Hydrogen in a hard sphere with a tetrahedral field

In atomic units and without spin, H = ½p² − 1/r + 0.01(x²z − y²z) in the continuum ball r < 6, with ψ = 0 at its wall. Enclose E, the lowest level with L_z ≡ 1 mod 2 and even parity in y. Levels are counted within that sector.

Bounds are rounded outwards (lower ones and floors down, upper ones up). Gaps come from the printed numbers.

Split off U = 0.01(x²z − y²z), which is at least −0.8316 in the ball. The rest separates, and local energies bound its first levels:
level | orbital (m) | at least | with U = −0.8316
1 | 2p (1) | −0.0556 | −0.8872
2 | 3d (1) | 0.1803 | −0.6513
3 | 4f (1) | 0.4215 | −0.4101
4 | 4f (3) | 0.4215 | −0.4101
5 | 3p (1) | 0.4215 | −0.4101
6 | 5g (1) | 0.6875 | −0.1441
7 | 5g (3) | 0.6875 | −0.1441
8 | 4d (1) | 0.8020 | −0.0296
9 | 6h (1) | 0.9829 | 0.1513
10 | 6h (3) | 0.9829 | 0.1513
11 | 6h (5) | 0.9829 | 0.1513
12 | 5f (1) | 1.1933 | 0.3617

Try f = r(6 − r)Y(1, 1), where Y(ℓ, m) are normalized spherical harmonics with Condon–Shortley signs, taken real and going as cos mφ.
  (x²z − y²z)Y(1, 1) = r³[(2√5/35)Y(2, 1) + (√210/105)Y(4, 3) − (√30/105)Y(4, 1)], and ⟨r³⟩ = 63.
With ⟨½p²⟩ = 7/24 and ⟨1/r⟩ = 7/24, E ≤ 7/24 − 7/24 ≤ 0.0000, and the variance is 0.06496. Temple's bound E ≥ ⟨H⟩ − variance/(ρ − ⟨H⟩) needs a floor ρ under level 2 but above ⟨H⟩, and −0.6513 is too low.

To raise it, replace U by sU − 0.8316(1 − s), so that every level rises with s. A floor ρ for one level then stays valid at larger s. There, each negative root of (H − ρ)v = μ(H − ρ)²v in a basis gives a floor ρ + 1/μ for one of the levels below (Lehmann). With 308 polynomials, and each s chosen beforehand from their Ritz values:
s | floor used | new floors, from level 1 | seconds, given the matrices
0.2 | 0.3617 for level 12 | −0.7218, −0.4866, −0.2453, −0.2451, −0.2436, 0.0211, 0.0222, 0.1349, 0.3171, 0.3172, 0.3186 | 0.03
0.4 | 0.3171 for level 9 | −0.5584, −0.3252, −0.0834, −0.0827, −0.0766, 0.1842, 0.1886, 0.2960 | 0.03
0.5 | 0.2960 for level 8 | −0.4775, −0.2457, −0.0036, −0.0025, 0.0071, 0.2649, 0.2718 | 0.03
0.75 | 0.2649 for level 6 | −0.2777, −0.0498, 0.1930, 0.1953, 0.2164 | 0.03
1 | 0.1930 for level 3 | −0.0819, 0.1426 | 0.03
With ρ = 0.1426 as the floor for level 2, the single function f gives about 0.00000 − 0.06496/0.1426, so E ≥ −0.46. Four orthogonal functions, each normalized, do better:
function | row of H | row of H² | coefficient
r(6 − r)Y(1, 1) | 0, 0.1721, 0.0907, 0.1043 | 0.06496, 0.18901, 0.04503, 0.11298 | 15
r(6 − r)(r − 15/4)Y(1, 1) | 0.1721, 0.5333, 0.0703, 0.1039 | 0.18901, 0.81243, 0.11050, 0.23381 | −3
r²(6 − r)Y(2, 1) | 0.0907, 0.0703, 0.2500, 0 | 0.04503, 0.11050, 0.22808, 0.02754 | −1
r⁴(6 − r)Y(4, 3) | 0.1043, 0.1039, 0, 0.8667 | 0.11298, 0.23381, 0.02754, 1.52282 | −1
That mixture has ⟨H⟩ ≈ −14.3774/236 ≈ −0.0609, ⟨H²⟩ ≈ 4.04851/236 ≈ 0.01715 and variance 0.0134, so −0.127 ≤ E ≤ −0.060.

Lehmann's lower bound is Temple's for the best mixture. Here it and Ritz's upper bound use polynomials in r, x, y and z that vanish at the wall, and Δ ≈ 0.225 is the distance to level 2.
degree | functions | Lehmann from 0.1426 | Ritz | gap/Δ | seconds, given the matrices
2 | 1 | −0.46 | 0.01 | 2.1 | 0.003
3 | 3 | −0.132 | −0.065 | 0.30 | 0.003
4 | 7 | −0.102 | −0.071 | 0.14 | 0.003
5 | 13 | −0.094 | −0.078 | 0.071 | 0.003
6 | 22 | −0.0831 | −0.0814 | 0.0076 | 0.003
8 | 50 | −0.08227 | −0.08182 | 0.0020 | 0.005
10 | 95 | −0.0818773 | −0.0818691 | 3.6e-5 | 0.007
12 | 161 | −0.08187067 | −0.08186991 | 3.4e-6 | 0.02
15 | 308 | −0.0818699409 | −0.0818699376 | 1.5e-8 | 0.05
The first floor, −0.6513, is below E itself.

The best function has ⟨x²z − y²z⟩ ≈ −5.79 (f has 0), and its largest weights are 0.9131 on Y(1, 1), 0.0707 on Y(2, 1), 0.0103 on Y(4, 3), 0.0020 on Y(3, 3) and 0.0015 on Y(4, 1) (uncertified).

Scaling the applied field:
factor | steps in s | level 2's floor before | after | lower | upper
0.1 | 1 | 0.0971 | 0.1799 | −0.055793 | −0.055792
0.3 | 1 | −0.0692 | 0.1645 | −0.057709 | −0.057708
0.7 | 4 | −0.4019 | 0.1608 | −0.067788 | −0.067786
1 | 5 | −0.6513 | 0.1426 | −0.081870 | −0.081869
At factor 1.3 no bound was found.